Moment hierarchy for the spin-1/2 Heisenberg model on a four-coordinated trigonal net, J = (1, 0.5)

Spins 1/2 sit on an infinite four-coordinated trigonal net. Its 3D cell has six sites (A1 to A6), and A3(0,0,−1) is A3 shifted by (0,0,−1) cells. Each cell's twelve bonds form two symmetry classes:
class 1, J₁ = 1: A1–A3, A1–A3(0,0,−1), A2–A6, A2–A6(0,0,−1), A4–A5, A4–A5(0,0,−1) (making chains)
class 2, J₂ = 0.5: A1–A2, A1–A4(0,0,1), A2–A4, A3–A5(−1,0,0), A3–A6(−1,−1,0), A5–A6(0,−1,−1) (making chains)
H = Σ J Sᵢ·Sⱼ counts each bond once, with ħ = 1. Bound the ground-state energy per site, e.

Bounds and proved ranges are rounded outwards (lower ends down, upper ends up), and a tiny safety margin can shift even round values. Gaps and percentages come from the printed numbers.

Let c₁, c₂ be the means of ⟨S·S⟩ over each class. Then e = c₁ + 0.5 c₂. Squares give a first bound. Their four-spin terms cancel by S×S = iS, and an unbonded pair is given its extreme S·S.
Let S be A1's spin, and L₁ the sum over A3, A3(0,0,−1) and L₂ the sum over A2, A4(0,0,1). For U = −2.3 S − 0.5 L₁ − 0.22 L₂ + iS×(L₁ + 0.43 L₂) and V = 1.15 + S·(L₁ + 0.43 L₂),
  0 ≤ U†·U + V² = 5.29 + 7.2 S·L₁ + 3.6049 S·L₂ + L₁² + 0.865 L₁·L₂ + 0.187075 L₂².
On average S·L₁ = 2c₁, S·L₂ = 2c₂, L₁² ≤ 2, L₁·L₂ ≤ 1 and L₂² ≤ 2, so 14.4 c₁ + 7.2098 c₂ ≥ −8.52915.
Multiplying by 5/72 gives e ≥ −0.59231 + R, with the remainder R = −0.00069 c₂ (rounded away from zero). Since c₂ ≤ 1/4, R ≥ −0.00018. So e ≥ −0.5925.

Any state bounds e from above. These repeat a unit along the given cell vectors, perhaps with commuting or disjoint gates on top, so that interval arithmetic can evaluate them on the infinite lattice.
optimized unit | repeated by | e ≤
six unentangled spins | (1,0,0) (0,1,0) (0,0,1) | −0.3125 + 10⁻⁶
six spins with 12 commuting gates exp(−iθSᶻSᶻ), one a bond, in local axes | (1,0,0) (0,1,0) (0,0,1) | −0.4487
one 16-site and one 8-site cluster | (1,1,2) (1,0,0) (0,1,−2) | −0.4439
one 16-site and one 8-site cluster joined by five 4-site gates | (1,1,2) (1,0,0) (0,1,−2) | −0.4615

The matrix ⟨P†Q⟩ over any list of operators is positive semidefinite in every state. A ground state averaged over symmetries keeps its energy, so entries can be equated under translations and 12 point operations, and many vanish or coincide by spin symmetries and time reversal. Optimizing over the remaining entries, or moments, is a semidefinite program, whose dual certificate is verified in interval arithmetic. The list is centred on A1, with 1 included, and reach is the sum of an operator's sites' distances from the centre, in bonds. For example, with A1, A3, A2 as sites 0 to 2, the matrix's real part, summed over components, includes
P \ Q | S₀ | S₁ | S₂ | iS₀×S₁ | iS₀×S₂
S₀ | 3/4 | c₁ | c₂ | −c₁ | −c₂
S₁ | c₁ | 3/4 | ⟨S₁·S₂⟩ | c₁ | 0
S₂ | c₂ | ⟨S₁·S₂⟩ | 3/4 | 0 | c₂
iS₀×S₁ | −c₁ | c₁ | 0 | 3/8 − (1/2)c₁ | (1/2)⟨S₁·S₂⟩
iS₀×S₂ | −c₂ | 0 | c₂ | (1/2)⟨S₁·S₂⟩ | 3/8 − (1/2)c₂

rung | operators added (how many) | moments | e ≥ | relative gap to −0.4615 | uncertified c₁, c₂ | seconds
1 | Sᵢ to reach 1 (5) | 6 | −1.1251 | 144% | −0.75, −0.75 | <0.1
2 | Sᵢ to reach 3 (39) | 81 | −0.9655 | 109% | −0.73, −0.48 | <0.1
3 | Sᵢ·Sⱼ on bonds to reach 4 (21) | 126 | −0.6918 | 50% | −0.55, −0.29 | <0.1
4 | Sᵢ×Sⱼ on bonds to reach 6 (53) | 464 | −0.5279 | 14% | −0.44, −0.17 | 0.2
5 | rank-2 SᵢSⱼ on bonds to reach 4 (21) | 464 | −0.5279 | 14% | −0.44, −0.17 | 0.2
6 | products of spins two steps apart to reach 3 (84) | 1287 | −0.5213 | 13% | −0.43, −0.17 | 1
7 | three-spin products to reach 2 (24) | 1374 | −0.5147 | 12% | −0.43, −0.17 | 2
8 | Sᵢ·Sⱼ on bonds to reach 6 (53); rank-2 SᵢSⱼ on bonds to reach 6 (53); three-spin products to reach 5 (160) | 4232 | −0.5095 | 10% | −0.43, −0.16 | 26
Rank 2 is the symmetric traceless part of the tensor product, and pairs two steps apart get all three products. Three-spin products live on connected triples, as Sᵢ(Sⱼ·Sₖ) and Sᵢ·(Sⱼ×Sₖ). The levels of a two-arm star require 2c₁ ≥ −1, but rungs 1, 2 and 3 have −1.50, −1.46 and −1.10. Rung 4 has −0.88.

Starting from rung 7's −0.5147, each group of operators is either dropped or extended by one shell, and the extensions' gains were used to choose rung 8:
operators | e ≥ if dropped | next reach (how many) | moments | e ≥ if extended
Sᵢ | −0.5330 | 4 (79) | 1827 | −0.5143
Sᵢ·Sⱼ on bonds | −0.5148 | 5 (47) | 1609 | −0.5147
Sᵢ×Sⱼ on bonds | −0.5359 | 7 (103) | 2288 | −0.5118
rank-2 SᵢSⱼ on bonds | −0.5147 | 5 (47) | 1609 | −0.5147
products of spins two steps apart | −0.5175 | 4 (216) | 3095 | −0.5135
three-spin products | −0.5213 | 3 (72) | 1584 | −0.5115
Dropping Sᵢ×Sⱼ on bonds costs most, 0.0212 or 40% of that rung's gap. Of the extensions that were run, that of three-spin products gains most, 0.0032 or 6.0% of that rung's gap. Adding Sᵢ·Sⱼ on bonds gained 0.2737 at first, but only 0.0001 of that is lost by dropping them now.

Rung 8 raises the −0.5925 worked out above to −0.5095, with a separate certificate that isn't printed. So −0.5095 ≤ e ≤ −0.4615, which is 0.1490 to 0.1970 below the unentangled state's −0.3125. Diagonalizing 18 sites with periods (1,1,2) (1,0,0) (0,1,−1) gives an uncertified −0.5063. Minimizing and maximizing a mean under rung 7 and e ≤ −0.4615 bounds it too.
symmetry-averaged mean | rung 8, uncertified | best trial state | proved range
c₁ | −0.428 | −0.425 | −0.462 to −0.296
c₂ | −0.162 | −0.074 | −0.331 to 0.000
S·S on A1–A4 (2 steps) | −0.050 | not run | −0.228 to 0.128
S·S on A1–A1(0,0,1) (2 steps) | 0.191 | not run | ≥ −0.011
S·S on A1–A2(0,0,−1) (3 steps) | −0.141 | not run | −0.372 to 0.188
S·S on A1–A3(0,0,1) (3 steps) | −0.166 | not run | −0.370 to 0.213
S·S on A1–A4(0,0,−1) (4 steps) | 0.006 | not run | not run

At other values of J₂, rung 7 and a state with commuting gates, its repeating unit and angles chosen afresh for each row, give these bounds, beside the rung's uncertified means:
J₂ | e ≥ | e ≤ | relative gap | c₁ | c₂ | S·S on A1–A4
−0.1 | −0.4665 | −0.4180 | 12% | −0.46 | 0.08 | 0.08
0.1 | −0.4660 | −0.4114 | 13% | −0.46 | −0.07 | −0.06
0.3 | −0.4858 | −0.4281 | 13% | −0.45 | −0.12 | −0.06
0.7 | −0.5539 | −0.4731 | 17% | −0.40 | −0.22 | −0.02
0.9 | −0.6031 | −0.5015 | 20% | −0.36 | −0.27 | 0.02
1.3 | −0.7259 | −0.6154 | 18% | −0.28 | −0.34 | 0.08